Bounding H² instead of H: six Pauli strings on four qubits

Each site has a spin ½ with Pauli matrices X, Y, Z, and a string is a product of these. Enclose the lowest eigenvalue E₀ of
  (a) H = −2Z₁ − 2Y₄ + 3X₁X₃ + 3X₁Z₃ + 3Z₂Y₃ + 3X₁Z₂X₃
  (b) H = Z₁ − 2Y₄ + X₁X₃ − 3X₁Z₃ + Z₂Y₃ − X₁Z₂X₃
  (c) H = −2Z₁ + 2Y₄ + 2X₁X₃ − X₁Z₃ + 3Z₂Y₃ − X₁Z₂X₃

Bounds are rounded outwards (lower ones down, upper ones up). Percentages come from the rounded numbers as printed.

(a) A sum Σ aP of mutually anticommuting strings squares to Σ a², so it is at least −√(Σ a²). Splitting the terms into such groups,
  −2Z₁ + 3X₁X₃ ≥ −√(4 + 9) = −√13
  3X₁Z₂X₃ + 3X₁Z₃ + 3Z₂Y₃ ≥ −√(9 + 9 + 9) = −3√3
  −2Y₄ ≥ −2
and E₀ ≥ −2 − 3√3 − √13 ≥ −10.8018.

In H², only commuting pairs leave cross terms:
  2(−2Z₁)(−2Y₄) = 8Z₁Y₄
  2(−2Z₁)(3Z₂Y₃) = −12Z₁Z₂Y₃
  2(−2Y₄)(3X₁X₃) = −12X₁X₃Y₄
  2(−2Y₄)(3X₁Z₃) = −12X₁Z₃Y₄
  2(−2Y₄)(3Z₂Y₃) = −12Z₂Y₃Y₄
  2(−2Y₄)(3X₁Z₂X₃) = −12X₁Z₂X₃Y₄
  2(3X₁X₃)(3X₁Z₂X₃) = 18Z₂
So H² = 44 + 8Z₁Y₄ − 12Z₁Z₂Y₃ − 12X₁X₃Y₄ − 12X₁Z₃Y₄ − 12Z₂Y₃Y₄ − 12X₁Z₂X₃Y₄ + 18Z₂.

Grouping again,
  8Z₁Y₄ − 12X₁X₃Y₄ ≤ √(64 + 144) = 4√13
  −12X₁Z₂X₃Y₄ − 12X₁Z₃Y₄ − 12Z₂Y₃Y₄ ≤ √(144 + 144 + 144) = 12√3
  18Z₂ − 12Z₁Z₂Y₃ ≤ 30 (term by term)
Thus H² ≤ 74 + 12√3 + 4√13 and E₀ ≥ −10.4503.

For an upper bound, take these blocks side by side (unnormalized, with Z = 1 on ↑):
  4|↑↑↑⟩ − 4i|↑↑↓⟩ + (−1 + 2i)|↓↑↑⟩ + (−2 − i)|↓↑↓⟩ on sites 1, 2 and 3, with ⟨Z₁⟩ = 11/21, ⟨X₁X₃⟩ = ⟨X₁Z₂X₃⟩ = −16/21, ⟨X₁Z₃⟩ = −8/21, ⟨Z₂Y₃⟩ = −11/21
  |↑⟩ + i|↓⟩ on site 4, with ⟨Y₄⟩ = 1
A term's mean is the product of its parts' means in the blocks. This gives ⟨H⟩ = −2·(11/21) − 2 + 3·(−16/21) + 3·(−8/21) + 3·(−11/21) + 3·(−16/21) = −31/3 ≤ −10.3333.

Hence −10.4503 ≤ E₀ ≤ −10.3333, a gap of 1.1% of the trial energy's depth below the spectrum's mean (at 0). Numerically (uncertified) E₀ ≈ −10.3666, so the lower bound has 72% of the slack.

(b) Grouping the terms,
  Z₁ + X₁X₃ ≥ −√(1 + 1) = −√2
  −X₁Z₂X₃ − 3X₁Z₃ + Z₂Y₃ ≥ −√(1 + 9 + 1) = −√11
  −2Y₄ ≥ −2
and E₀ ≥ −2 − √2 − √11 ≥ −6.7309.

The cross terms are
  2(Z₁)(−2Y₄) = −4Z₁Y₄
  2(Z₁)(Z₂Y₃) = 2Z₁Z₂Y₃
  2(−2Y₄)(X₁X₃) = −4X₁X₃Y₄
  2(−2Y₄)(−3X₁Z₃) = 12X₁Z₃Y₄
  2(−2Y₄)(Z₂Y₃) = −4Z₂Y₃Y₄
  2(−2Y₄)(−X₁Z₂X₃) = 4X₁Z₂X₃Y₄
  2(X₁X₃)(−X₁Z₂X₃) = −2Z₂
So H² = 17 − 4Z₁Y₄ + 2Z₁Z₂Y₃ − 4X₁X₃Y₄ + 12X₁Z₃Y₄ − 4Z₂Y₃Y₄ + 4X₁Z₂X₃Y₄ − 2Z₂.

Grouping again,
  −4Z₁Y₄ − 4X₁X₃Y₄ ≤ √(16 + 16) = 4√2
  4X₁Z₂X₃Y₄ + 12X₁Z₃Y₄ − 4Z₂Y₃Y₄ ≤ √(16 + 144 + 16) = 4√11
  −2Z₂ + 2Z₁Z₂Y₃ ≤ 4 (term by term)
Thus H² ≤ 21 + 4√2 + 4√11 and E₀ ≥ −6.3185.

For an upper bound, take these blocks side by side:
  (3 − 2i)|↑↓↑⟩ + (−2 − 3i)|↑↓↓⟩ + 6|↓↓↑⟩ + 6i|↓↓↓⟩ on sites 1, 2 and 3, with ⟨Z₁⟩ = ⟨Z₂Y₃⟩ = −23/49, ⟨X₁X₃⟩ = −24/49, ⟨X₁Z₃⟩ = 36/49, ⟨X₁Z₂X₃⟩ = 24/49
  |↑⟩ + i|↓⟩ on site 4, with ⟨Y₄⟩ = 1
This gives ⟨H⟩ = −23/49 − 2 − 24/49 − 3·(36/49) − 23/49 − 24/49 = −300/49 ≤ −6.1224.

Hence −6.3185 ≤ E₀ ≤ −6.1224, a gap of 3.2% of the trial energy's depth below the spectrum's mean (at 0). Numerically E₀ ≈ −6.1231, so the lower bound has over 99% of the slack.

(c) Grouping the terms,
  −2Z₁ − X₁Z₂X₃ ≥ −√(4 + 1) = −√5
  2X₁X₃ − X₁Z₃ + 3Z₂Y₃ ≥ −√(4 + 1 + 9) = −√14
  2Y₄ ≥ −2
and E₀ ≥ −2 − √5 − √14 ≥ −7.9778.

The cross terms are
  2(−2Z₁)(2Y₄) = −8Z₁Y₄
  2(−2Z₁)(3Z₂Y₃) = −12Z₁Z₂Y₃
  2(2Y₄)(2X₁X₃) = 8X₁X₃Y₄
  2(2Y₄)(−X₁Z₃) = −4X₁Z₃Y₄
  2(2Y₄)(3Z₂Y₃) = 12Z₂Y₃Y₄
  2(2Y₄)(−X₁Z₂X₃) = −4X₁Z₂X₃Y₄
  2(2X₁X₃)(−X₁Z₂X₃) = −4Z₂
So H² = 23 − 8Z₁Y₄ − 12Z₁Z₂Y₃ + 8X₁X₃Y₄ − 4X₁Z₃Y₄ + 12Z₂Y₃Y₄ − 4X₁Z₂X₃Y₄ − 4Z₂.

Grouping again,
  −8Z₁Y₄ − 4X₁Z₂X₃Y₄ ≤ √(64 + 16) = 4√5
  8X₁X₃Y₄ − 4X₁Z₃Y₄ + 12Z₂Y₃Y₄ ≤ √(64 + 16 + 144) = 4√14
  −4Z₂ − 12Z₁Z₂Y₃ ≤ 16 (term by term)
Thus H² ≤ 39 + 4√5 + 4√14 and E₀ ≥ −7.9317.

For an upper bound, take these blocks side by side:
  7|↑↓↑⟩ + 7i|↑↓↓⟩ + (1 − 2i)|↓↓↑⟩ + (−2 − i)|↓↓↓⟩ on sites 1, 2 and 3, with ⟨Z₁⟩ = 22/27, ⟨X₁X₃⟩ = −14/27, ⟨X₁Z₃⟩ = 7/27, ⟨Z₂Y₃⟩ = −22/27, ⟨X₁Z₂X₃⟩ = 14/27
  |↑⟩ − i|↓⟩ on site 4, with ⟨Y₄⟩ = −1
This gives ⟨H⟩ = −2·(22/27) + 2·(−1) + 2·(−14/27) − 7/27 + 3·(−22/27) − 14/27 = −71/9 ≤ −7.8888.

Hence −7.9317 ≤ E₀ ≤ −7.8888, a gap of 0.54% of the trial energy's depth below the spectrum's mean (at 0). Numerically E₀ ≈ −7.9161, so the upper bound has 64% of the slack.